Zero-point isotope shift between ¹⁴N¹⁹F⁺ and ¹⁵N¹⁹F⁺

The ²Π state of ¹⁴N¹⁹F⁺, not rotating and with electron spin ignored, is modelled in cm⁻¹ on the whole line by

H = −10.1213 d²/dx² + V, V = 62500y² − 7000y³ + 7000y⁴ − 1000y⁵, y = 1 − e⁻ˣ < 1.

Here x = 2.2(r − 1.182) for a bond length r in Å, and the reduced mass 8.06134 u gives the kinetic coefficient K = 10.1213. V was fitted to B3LYP/def2-TZVPP energies from 1.01 to 1.50 Å (rms error 10 cm⁻¹ about its unrounded minimum) and made to keep a single well outside that range; the rounded numbers define H.

For ¹⁵N¹⁹F⁺ (reduced mass 8.38208 u) V is the same and K = 9.73397. With E(K) the lowest eigenvalue, bound Δ = E(10.1213) − E(9.73397), and the rms spread of r in ¹⁴N¹⁹F⁺. All claims are about this model, not about experiment.

Bounds, including derived ones and any figure marked "at least", are rounded outwards (lower ones down, upper ones up). Percentages of Δ come from the printed bounds, and ⟨V⟩ is the printed upper bound less the kinetic energy.

Sturm's theorem gives V ≥ 60630(y − 0.00015)² − 0.05, a Morse curve, so at each K used below

E(K) ≥ 0.99985√(60630K) − K/4 − 0.05.

This is 780.6 for ¹⁴N¹⁹F⁺ and 765.6 for ¹⁵N¹⁹F⁺. The state exp(−px − be⁻ˣ) has kinetic energy Kp/2. For ¹⁴N¹⁹F⁺, p = 78.21 and b = 78.8 give 395.7934 and ⟨V⟩ ≈ 397.5167, so E ≤ 793.3101, with energy variance 85.79. For ¹⁵N¹⁹F⁺, p = 79.71 and b = 80.3 give 387.9474 and ⟨V⟩ ≈ 390.0738, so E ≤ 778.0212, with energy variance 81.70. From V ≥ 60600y² − 1, the next levels are at least 2325 and 2281. Temple's inequality subtracts 85.79/1531.7 and 81.70/1503.0, leaving the lower bounds 793.2539 and 777.9667.

Subtracting gives 2 ≤ Δ ≤ 28 with the Morse bound. But H is linear in K, so E(K) is concave, and the slope Δ/0.38733 lies between those of chords reaching a distance h further out on either side, to fictitious masses. Errors in E are then multiplied by 0.38733/h, while curvature costs more as h grows. With h = 5, the Morse formula gives E(15.1213) ≥ 953.5 and E(4.73397) ≥ 534.4, so

(953.5 − 793.3101)/5 ≤ Δ/0.38733 ≤ (778.0212 − 534.4)/5, or 12.4 ≤ Δ ≤ 18.9.

The table repeats this with three grades of bound on E, each also calculated at the fictitious masses. The last multiplies the trial state by a sextic in y (6 ms per mass), which gives [793.292783, 793.292784] and [778.004622, 778.004623] for the two real ones.

Δ from | Morse | Temple | Temple, 7 functions
subtraction | [2, 28] | [15.23, 15.35] | [15.288160, 15.288162]
h = 5 | [12.4, 18.9] | [13.6, 18.3] | [13.6, 18.3]
h = 1 | [9, 21] | [14.7, 15.9] | [14.7, 15.9]
h = 0.4 | [2, 28] | [14.93, 15.66] | [14.99, 15.61]
h = 0.1 | [−35, 64] | [14.88, 15.69] | [15.10, 15.48]
h = 0.02 | [−231, 257] | [14.0, 16.5] | [15.13, 15.45]

With the Morse bound, chords at h = 5 narrow the width from 170% of Δ to 43%. With Temple's, subtraction (0.78% of Δ) beats the best chords (4.8%, at h = 0.4). With 7 functions, subtraction (1.3×10⁻⁵% of Δ) beats the best chords (2.1%, at h = 0.02). The table's best ends give 15.288160 ≤ Δ ≤ 15.288162 cm⁻¹. The harmonic rule √62500·(√10.1213 − √9.73397) = 15.3670 is too high by at least 0.078; less the Morse term 0.38733/4 it is 15.2702, too low by at least 0.017.

The slope dE/dK is ⟨−d²/dx²⟩. Chords to K = 10.1213 ± 0.01, with 11 functions, put it between 39.0776 and 39.0971, so Heisenberg's inequality gives Var x ≥ 1/(4·39.0971). In the other direction, the sum rule Σₙ(Eₙ − E₀)|x₀ₙ|² = 10.1213 gives Var x ≤ 10.1213/(E₁ − E₀). From V ≥ 60700(y − 0.0006)² − 1, E₂ ≥ 3852, and Lehmann's method with 10 functions proves E₁ − E₀ ≥ 1569.97. Dividing by the scale 2.2 Å⁻¹, the rms spread of r in ¹⁴N¹⁹F⁺ lies in [3.634, 3.650] pm. A grid solution has 3.642 pm, with 0.79% of the sum rule beyond n = 1 (both uncertified). The harmonic value 3.62578 pm is too low by at least 0.0082 pm.

Gaps and ratios use the printed bounds unless stated. Intermediate decimals and uncertified values are each rounded from full precision.